Density-matrix bounds for H₂PO as the P–H1 bond stretches, (7e, 6o)

The model geometry is Cs, with these bond lengths in Å: P–O 1.52; each P–H 1.43. Angles: H1–P–H2 101°, H1–P–O 114°. From there P–H1 is set to r = 1.2, 1.43, 1.7, 2.1, 2.4, 2.9 and 3.6 Å, the pieces moving rigidly. At each point H is the Coulomb Hamiltonian of 7 electrons in the 6 natural orbitals of a doublet CASSCF/cc-pVDZ solution, with 9 inner orbitals kept full. This finite model is defined by its integrals in double precision, and its lower bounds say nothing about the continuum.

Orbitals at 1.43 Å (main atomic weights; outer means beyond the valence shells):
1: σ(P–H); P 3s 45%, H 1s 36%
2: σ(P–O); O 2p 64%, P 3p 21%
3: π(P–O); O 2p 60%, P 3p 36%
4: π*(P–O); P 3p 40%, O 2p 39%
5: σ*(P–O); P 3p 40%, O 2p 22%, non-valence 14%
6: outer

E(r) is H's lowest doublet eigenvalue, in millihartree (mEh) from −416.704 hartree. The correlation energy will mean its depth below Φ, the high-spin determinant of these orbitals with most weight in that state. How do the lower bounds hold up along this path, and what do they prove about its shape?

Energy bounds are rounded outwards (lower ones down, upper ones up). The gaps and percentages that follow come from the printed numbers.

⟨H⟩ is linear in the one- and two-electron density matrices (the moments), so its minimum under conditions that every state obeys is a lower bound, here certified in interval arithmetic. The minimizing moments are called the optimum. With annihilators a, occupations n = a†a and their total N, ⟨B†B⟩ ≥ 0 for any linear combination B of monomials aa (D), a†a† (Q) or a†a (G). For aaa (T1) or a†aa (T2), the three-electron terms cancel in ⟨B†B + BB†⟩ ≥ 0. With S_z = S = 1/2, the sum rules are ⟨X(N↑ − 4)⟩ = ⟨X(N↓ − 3)⟩ = ⟨XS₊⟩ = 0 for X = 1 or a†a.

Full CI gives the trial state Ψ, which is numerically exact, so the gaps below are the lower bounds' own slack.
r | natural occupations | weight of Φ | correlation energy | E ≤
1.2 Å | 2.00 1.97 1.97 1.01 0.03 0.02 | 0.96 | 66.1 | −39.001
1.43 Å | 2.00 1.97 1.97 1.01 0.03 0.02 | 0.96 | 66.4 | −66.859
1.7 Å | 2.00 1.97 1.96 1.01 0.03 0.03 | 0.96 | 67.6 | −44.842
2.1 Å | 1.98 1.95 1.92 1.01 0.11 0.03 | 0.91 | 92.4 | −6.657
2.4 Å | 1.99 1.97 1.92 1.00 0.09 0.03 | 0.94 | 82.5 | −2.235
2.9 Å | 2.00 1.97 1.92 1.00 0.09 0.03 | 0.94 | 81.7 | −6.046
3.6 Å | 2.00 1.97 1.92 1.00 0.09 0.03 | 0.94 | 81.8 | −7.739

Lower bounds, with each gap as a share of the correlation energy:
r | DQ | DQG | DQG+T1 | DQG+T1+T2
1.2 Å | −174.9 (206%) | −41.63 (4.0%) | −40.130 (1.7%) | −39.101 (0.15%)
1.43 Å | −205.3 (208%) | −69.57 (4.1%) | −68.026 (1.8%) | −66.966 (0.16%)
1.7 Å | −190.3 (215%) | −47.96 (4.6%) | −46.186 (2.0%) | −44.977 (0.20%)
2.1 Å | −175.2 (182%) | −11.85 (5.6%) | −8.80 (2.3%) | −6.913 (0.28%)
2.4 Å | −192.7 (231%) | −6.86 (5.6%) | −4.174 (2.4%) | −2.455 (0.27%)
2.9 Å | −198.1 (235%) | −9.70 (4.5%) | −7.710 (2.0%) | −6.201 (0.19%)
3.6 Å | −198.6 (233%) | −11.15 (4.2%) | −9.371 (2.0%) | −7.882 (0.17%)
mean seconds | 0.5 | 0.8 | 1.4 | 8.3

Next is the DQG optimum, uncertified. An eigenvalue is the least value of a condition's mean square over B with coefficients of norm 1 (– if above −10⁻⁵).
r | DQG gap | largest difference from Ψ's occupations | T1 eigenvalue | T2 eigenvalue | gap closed by T1
1.2 Å | 2.629 | 0.0025 | −0.0017 | −0.0028 | 57%
1.43 Å | 2.711 | 0.0027 | −0.0018 | −0.0029 | 57%
1.7 Å | 3.118 | 0.0033 | −0.0019 | −0.0032 | 57%
2.1 Å | 5.193 | 0.0087 | −0.0069 | −0.0096 | 59%
2.4 Å | 4.625 | 0.011 | −0.0040 | −0.0059 | 58%
2.9 Å | 3.654 | 0.0092 | −0.0032 | −0.0052 | 54%
3.6 Å | 3.411 | 0.0093 | −0.0031 | −0.0051 | 52%

At 1.43 Å, Ψ has the leading weights |222100⟩ 0.963, |221101⟩ 0.0082, |211210⟩ 0.0064 (digits are occupations of that point's natural orbitals, in order). The DQG optimum violates T1, for example on orbitals 1 [σ(P–H)], 2 [σ(P–O)], 3 [π(P–O)], 5 [σ*(P–O)] and 6 [outer]. Take B₁ = a₅↓a₃↓a₁↓, B₂ = a₅↓a₂↓a₁↓ and B₃ = a₆↓a₃↓a₁↓ (braces are anticommutators).
rounded mean of | Ψ | DQG
{B₁†, B₁} = n₁↓n₃↓n₅↓ + (1−n₁↓)(1−n₃↓)(1−n₅↓) = 1 − n₁↓ − n₃↓ − n₅↓ + n₁↓n₃↓ + n₁↓n₅↓ + n₃↓n₅↓ | 0.00727 | 0.00699
{B₂†, B₂} = n₁↓n₂↓n₅↓ + (1−n₁↓)(1−n₂↓)(1−n₅↓) | 0.00193 | 0.00130
{B₃†, B₃} = n₁↓n₃↓n₆↓ + (1−n₁↓)(1−n₃↓)(1−n₆↓) | 0.00082 | 0.00078
{B₁†, B₂} = [n₁↓n₅↓ − (1−n₁↓)(1−n₅↓)]a†₃↓a₂↓ = −(1 − n₁↓ − n₅↓)a†₃↓a₂↓ | 0.00273 | 0.00288
{B₁†, B₃} = [n₁↓n₃↓ − (1−n₁↓)(1−n₃↓)]a†₅↓a₆↓ = −(1 − n₁↓ − n₃↓)a†₅↓a₆↓ | 0.00095 | 0.00109
{B₂†, B₃} = [n₁↓ + (1−n₁↓)]a†₂↓a†₅↓a₆↓a₃↓ = a†₂↓a†₅↓a₆↓a₃↓ | −0.00037 | −0.00016
For B = B₁ − 2B₂ − B₃, the last column gives ⟨B†B + BB†⟩ = 0.00699 + 4×0.00130 + 0.00078 − 4×0.00288 − 2×0.00109 − 4×0.00016 = −0.00137, against 0.00151 in Ψ. Alone, this 3×3 block gives E ≥ −69.55, closing 0.7% of the gap.

That optimum also violates T2, for example on orbitals 2 [σ(P–O)], 3 [π(P–O)], 4 [π*(P–O)] and 5 [σ*(P–O)]. Take B₁ = a†₃↑a₅↓a₃↓, B₂ = a†₃↑a₄↓a₂↓ and B₃ = a†₃↑a₅↓a₂↓.
rounded mean of | Ψ | DQG
{B₁†, B₁} = (1−n₃↑)n₃↓n₅↓ + n₃↑(1−n₃↓)(1−n₅↓) = n₃↑ − n₃↑n₃↓ − n₃↑n₅↓ + n₃↓n₅↓ | 0.01410 | 0.01499
{B₂†, B₂} = n₂↓(1−n₃↑)n₄↓ + (1−n₂↓)n₃↑(1−n₄↓) | 0.00878 | 0.00883
{B₃†, B₃} = n₂↓(1−n₃↑)n₅↓ + (1−n₂↓)n₃↑(1−n₅↓) | 0.00359 | 0.00308
{B₁†, B₂} = [(1−n₃↑) + n₃↑]a†₃↓a†₅↓a₄↓a₂↓ = a†₃↓a†₅↓a₄↓a₂↓ | 0.00782 | 0.00819
{B₁†, B₃} = [(1−n₃↑)n₅↓ − n₃↑(1−n₅↓)]a†₃↓a₂↓ = −(n₃↑ − n₅↓)a†₃↓a₂↓ | 0.00613 | 0.00646
{B₂†, B₃} = [n₂↓(1−n₃↑) − (1−n₂↓)n₃↑]a†₄↓a₅↓ = (n₂↓ − n₃↑)a†₄↓a₅↓ | 0.00452 | 0.00487
For B = B₁ + B₂ − 4B₃, the last column gives ⟨B†B + BB†⟩ = 0.01499 + 0.00883 + 16×0.00308 + 2×0.00819 − 8×0.00646 − 8×0.00487 = −0.00116, against 0.01076 in Ψ. Alone, this 3×3 block gains next to nothing.

At 2.1 Å, where the DQG gap is largest in mEh, Ψ has the leading weights |222100⟩ 0.907, |221110⟩ 0.029, |220120⟩ 0.011. The DQG optimum violates T2, for example on orbitals 1 [σ(P–O)], 2 [σ(P–O, P–H1)], 3 [mixed], 4 [σ*(P–H1)], 5 [mixed] and 6 [σ*(P–O)]. Take B₁ = a†₅↓a₆↑a₃↑, B₂ = a†₅↓a₆↑a₄↑, B₃ = a†₅↓a₆↑a₂↑ and B₄ = a†₅↓a₆↑a₁↑.
rounded mean of | Ψ | DQG
{B₁†, B₁} = n₃↑(1−n₅↓)n₆↑ + (1−n₃↑)n₅↓(1−n₆↑) = n₅↓ − n₃↑n₅↓ + n₃↑n₆↑ − n₅↓n₆↑ | 0.0209 | 0.0205
{B₂†, B₂} = n₄↑(1−n₅↓)n₆↑ + (1−n₄↑)n₅↓(1−n₆↑) | 0.0132 | 0.0123
{B₃†, B₃} = n₂↑(1−n₅↓)n₆↑ + (1−n₂↑)n₅↓(1−n₆↑) | 0.0108 | 0.0087
{B₄†, B₄} = n₁↑(1−n₅↓)n₆↑ + (1−n₁↑)n₅↓(1−n₆↑) | 0.0072 | 0.0057
{B₁†, B₂} = [(1−n₅↓)n₆↑ − n₅↓(1−n₆↑)]a†₃↑a₄↑ = −(n₅↓ − n₆↑)a†₃↑a₄↑ | 0.0008 | 0.0014
{B₁†, B₃} = [(1−n₅↓)n₆↑ − n₅↓(1−n₆↑)]a†₃↑a₂↑ = −(n₅↓ − n₆↑)a†₃↑a₂↑ | 0.0054 | 0.0065
{B₁†, B₄} = [(1−n₅↓)n₆↑ − n₅↓(1−n₆↑)]a†₃↑a₁↑ = −(n₅↓ − n₆↑)a†₃↑a₁↑ | 0.0030 | 0.0033
{B₂†, B₃} = [(1−n₅↓)n₆↑ − n₅↓(1−n₆↑)]a†₄↑a₂↑ = −(n₅↓ − n₆↑)a†₄↑a₂↑ | −0.0050 | −0.0065
{B₂†, B₄} = [(1−n₅↓)n₆↑ − n₅↓(1−n₆↑)]a†₄↑a₁↑ = −(n₅↓ − n₆↑)a†₄↑a₁↑ | −0.0004 | 0.0005
{B₃†, B₄} = [(1−n₅↓)n₆↑ − n₅↓(1−n₆↑)]a†₂↑a₁↑ = −(n₅↓ − n₆↑)a†₂↑a₁↑ | −0.0049 | −0.0052
For B = B₁ − B₂ − 2B₃ − 2B₄, the last column gives ⟨B†B + BB†⟩ = 0.0205 + 0.0123 + 4×0.0087 + 4×0.0057 − 2×0.0014 − 4×0.0065 − 4×0.0033 − 4×0.0065 + 4×0.0005 − 8×0.0052 = −0.0172, against 0.0101 in Ψ. Alone, this 4×4 block gives E ≥ −11.77, closing 1.5% of the gap.

That optimum also violates T1, for example on orbitals 1 [σ(P–O)], 2 [σ(P–O, P–H1)], 3 [mixed] and 6 [σ*(P–O)]. Take B₁ = a₆↓a₃↓a₂↓ and B₂ = a₆↓a₂↓a₁↓.
rounded mean of | Ψ | DQG
{B₁†, B₁} = n₂↓n₃↓n₆↓ + (1−n₂↓)(1−n₃↓)(1−n₆↓) = 1 − n₂↓ − n₃↓ − n₆↓ + n₂↓n₃↓ + n₂↓n₆↓ + n₃↓n₆↓ | 0.0054 | 0.0075
{B₂†, B₂} = n₁↓n₂↓n₆↓ + (1−n₁↓)(1−n₂↓)(1−n₆↓) | 0.0012 | 0.0000
{B₁†, B₂} = −[n₂↓n₆↓ − (1−n₂↓)(1−n₆↓)]a†₃↓a₁↓ = (1 − n₂↓ − n₆↓)a†₃↓a₁↓ | −0.0017 | −0.0031
In the last column B₂ has a mean square of about zero, which by Cauchy–Schwarz leaves no room for such a cross term. For B = B₁ + 2B₂, ⟨B†B + BB†⟩ = 0.0075 + 4×0.0000 − 4×0.0031 = −0.0049, against 0.0034 in Ψ. Alone, this 2×2 block gains next to nothing.

At 3.6 Å, Ψ has the leading weights |222100⟩ 0.942, |220120⟩ 0.033, |211111⟩ 0.015. The DQG optimum violates T2, for example on orbitals 2 [σ(P–O)], 5 [π*(P–O)] and 6 [σ*(P–O)]. Take B₁ = a†₅↑a₆↓a₂↑ and B₂ = a†₅↓a₆↓a₂↓.
rounded mean of | Ψ | DQG
{B₁†, B₁} = n₂↑(1−n₅↑)n₆↓ + (1−n₂↑)n₅↑(1−n₆↓) = n₅↑ − n₂↑n₅↑ + n₂↑n₆↓ − n₅↑n₆↓ | 0.0052 | 0.0046
{B₂†, B₂} = n₂↓(1−n₅↓)n₆↓ + (1−n₂↓)n₅↓(1−n₆↓) | 0.0018 | 0.0008
{B₁†, B₂} = −[n₆↓ + (1−n₆↓)]a†₂↑a†₅↓a₅↑a₂↓ = −a†₂↑a†₅↓a₅↑a₂↓ | −0.0022 | −0.0044
In the last column the cross term's size exceeds the Cauchy–Schwarz limit √(0.0046×0.0008) = 0.0019. For B = B₁ + B₂, ⟨B†B + BB†⟩ = 0.0046 + 0.0008 − 2×0.0044 = −0.0034, against 0.0026 in Ψ. Alone, this 2×2 block, the better of two tried, gives E ≥ −11.03, closing 3.5% of the gap.

One point's lower bound and another's upper bound enclose E(3.6 Å) − E(1.43 Å), which the trial energies put at 59.12.
conditions | at least | at most | width over that
DQG | −11.15 − (−66.859) = 55.709 | −7.739 − (−69.57) = 61.831 | 10%
DQG+T1 | −9.371 − (−66.859) = 57.488 | −7.739 − (−68.026) = 60.287 | 4.7%
DQG+T1+T2 | −7.882 − (−66.859) = 58.977 | −7.739 − (−66.966) = 59.227 | 0.42%
DQG proves that 1.43 Å is the lowest of these points in this orbital space, whereas DQ cannot rule out 1.2 Å, 1.7 Å, 2.1 Å, 2.4 Å, 2.9 Å or 3.6 Å.